A spin-1 Coulomb problem with Rashba coupling, in a Zeeman field

In effective atomic units, H = ½p² + 0.4(S_xp_y − S_yp_x) − 0.2S_z − 1/r, with spin-1 matrices S. Enclose E, the lowest level with J_z = L_z + S_z = 1 and even parity in z, in the 3D continuum.

Bounds, including intermediate ones, are rounded outwards (lower ones down, upper ones up), and each ε up to which W ≥ 0 is proved is rounded down. Gaps and percentages come from the printed numbers.

Without the attraction, H₀ has the lowest band ½p² − √((0.4p_y)² + (0.4p_x)² + 0.2²). At its minimum the spin lies along the field, and the energy is E₀ = −0.2.

Absorbing the coupling into a matrix gauge field costs at most (0.16 + 0.16)/2, so the diamagnetic inequality gives E ≥ −0.5 − 0.16 − 0.2 = −0.86. Giving 0.36p² to the attraction puts its lowest level in this sector, n = 1, at −0.5/0.72. Then the band of H₀ − 0.36p² starts at −0.4²/0.56 − 0.28·0.2²/0.32 ≥ −0.3208. Together, E ≥ −1.0153. From above, the trial function e^(−λr) with nℓ, m, spin = 1s, 0, +1 has ⟨H⟩ = 0.5λ² − λ − 0.2, and λ = 1 gives E ≤ −0.7.

To prove E ≥ ε, show that H − ε has no negative eigenvalue. For a share t of the kinetic energy, write H − ε = [t(p² + λ²)/2 − 1/r] + W. The bracket is diagonal in the Sturmians, which are Coulomb functions with the common exponent λ and ⟨1/r⟩ = 1. Its entries are tλn − 1, with n = radial nodes + ℓ + 1, so only the first few are negative. If W ≥ 0, then W ≥ WP(PWP)⁻¹PW for any projector P (Aronszajn), and with P on a few Sturmians that leaves a finite matrix. For one function φ, with w = ⟨s, Wφ⟩ on each Sturmian s, the determinant changes sign, so that one negative eigenvalue is lifted, if ⟨φ, Wφ⟩ + Σw²/(tλn − 1) < 0. Sturmians left out of a table have w = 0.

Take t = 0.68, λ = 1.2 and ε = −0.79. Then the band of H₀ − 0.34p² starts at −0.4²/0.64 − 0.32·0.2²/0.32 = −0.29. That is at least ε + tλ²/2 = −0.3004, so W ≥ 0. For the single Sturmian φ with nℓ, m, spin = 1s, 0, +1,
  Wφ = [0.384/r + 0.07 + 0.4(S_xp_y − S_yp_x) − 0.2S_z]φ.
The table has each operator's element between s and φ at λ = 1. By scaling, w is their sum with the weights 0.07/1.2 ≈ 0.0583333, 0.4 and −0.2/1.2 ≈ −0.166667, plus 0.384 for s = φ.
s (nℓ, m, spin) | overlap | S_xp_y − S_yp_x | S_z | w | tλn − 1 | w²/(tλn − 1)
1s, 0, +1 | 1 | 0 | 1 | 0.27567 | −0.184 | −0.41301
2s, 0, +1 | −√2/2 | 0 | −√2/2 | 0.076603 | 0.632 | 0.0092848
2p, 1, 0 | 0 | −√2/2 | 0 | −0.28284 | 0.632 | 0.12658
The last column and ⟨φ, Wφ⟩ = 0.27567 add up to −0.0015 < 0. That lifts the bracket's only negative entry, so E ≥ −0.79.

A mixture φ = Σ c·s does better, at t = 0.72, λ = 1.1 and ε = −0.765. Then the band of H₀ − 0.36p² starts at −0.4²/0.56 − 0.28·0.2²/0.32 ≥ −0.32072. That covers ε + tλ²/2 = −0.3294. With ⟨X⟩ for ⟨s, Xφ⟩ at λ = 1.1,
  w = ⟨s, Wφ⟩ = 0.308·n·c + 0.16⟨1⟩ + 0.4⟨S_xp_y − S_yp_x⟩ − 0.2⟨S_z⟩.
s (nℓ, m, spin) | c | ⟨1⟩ | ⟨S_xp_y − S_yp_x⟩ | ⟨S_z⟩ | w | tλn − 1 | w²/(tλn − 1)
1s, 0, +1 | 6 | 5.455 | −0.7071 | 5.455 | 1.347 | −0.208 | −8.723
2s, 0, +1 | 0 | −3.857 | 0 | −3.857 | 0.1543 | 0.584 | 0.041
2p, 1, 0 | 1 | 1.8182 | −4.2426 | 0 | −0.7901 | 0.584 | 1.069
3s, 0, +1 | 0 | 0 | 0.4082 | 0 | 0.1633 | 1.376 | 0.019
3p, 1, 0 | 0 | −0.9091 | 0 | 0 | −0.1455 | 1.376 | 0.015
3d, 2, −1 | 0 | 0 | −1.414 | 0 | −0.5656 | 1.376 | 0.2325
3d, 0, +1 | 0 | 0 | −0.5774 | 0 | −0.2310 | 1.376 | 0.039
Here Σ cw = 7.292 and the last column sums to −7.308. Their total is negative, so E ≥ −0.765.

Now P takes all Sturmians with n ≤ N. The upper bound is Rayleigh–Ritz's in the same shells, with its own λ, and both are checked in interval arithmetic.
N | functions | λ | t | lower | upper | gap/binding | seconds, given λ
1 | 1 | 1.2 | 0.68 | −0.790 | −0.700 | 0.16 | 0.009
2 | 3 | 1.2 | 0.668 | −0.7637 | −0.7557 | 0.014 | 0.01
3 | 7 | 1.2 | 0.666 | −0.761428 | −0.76119 | 4.2e-4 | 0.01
5 | 19 | 1.2 | 0.66 | −0.76138011 | −0.76137975 | 6.4e-7 | 0.009
The binding energy obeys 0.56137975 ≤ E₀ − E ≤ 0.56138011, and relative gaps use its lower end. The earlier lower bounds fall short of the best upper one by 18% (diamagnetic inequality), 45% (shared kinetic energy), 5.1% (one-function projection) and 0.64% (mixture).

Perturbation theory from −1/2 adds −0.2 at first order, and −0.08 (ℓ = 1) at second order. Its total, −0.7800, is below the best lower bound by 3.3% of the binding energy.

At N = 3 and λ = 1.2, a small t leaves more Sturmians with tλn < 1, and a large t makes W ≥ 0 fail sooner:
t | 1/(tλ) | W ≥ 0 is proved up to ε = | lower
0.07 | 11.9 | −0.2504 | none found
0.2 | 4.17 | −0.3440 | none found
0.4 | 2.08 | −0.4964 | −0.76186
0.666 | 1.25 | −0.7608 | −0.761428
0.83 | 1.00 | −1.0895 | −1.090

The best Ritz function's moments (uncertified), with the first trial's in brackets, are ⟨1/r⟩ ≈ 1.03 (1.00), ⟨r⟩ ≈ 1.45 (1.50), ⟨S_xp_y − S_yp_x⟩ ≈ −0.324 (0) and ⟨S_z⟩ ≈ 0.916 (1.00). The weights of ℓ = 0, 1 and 2 are 0.9183, 0.0765 and 0.0050, with the rest at higher ℓ.

Other levels, bounded the same way:
sector | level | lower | upper | level − E ≥ | ≤
J_z = 0, even in z | 1 | −0.65491 | −0.65490 | 0.10646 | 0.10649
J_z = 2, even in z | 1 | −0.38596 | −0.38595 | 0.37541 | 0.37544
J_z = −1, even in z | 1 | −0.44681 | −0.44680 | 0.31456 | 0.31459

The sector's lowest level of H + gS_z is concave in g, and its slope is the mean ⟨S_z⟩. So the chords between lower bounds at ±g and E ≤ −0.76137975 enclose that mean.
g | lower at g | lower at −g | mean ≥ | ≤
0.06 | −0.70687996 | −0.81676254 | 0.908 | 0.924
0.006 | −0.75588639 | −0.76688257 | 0.9155 | 0.9172
0.0006 | −0.76083034 | −0.76192996 | 0.9156 | 0.9171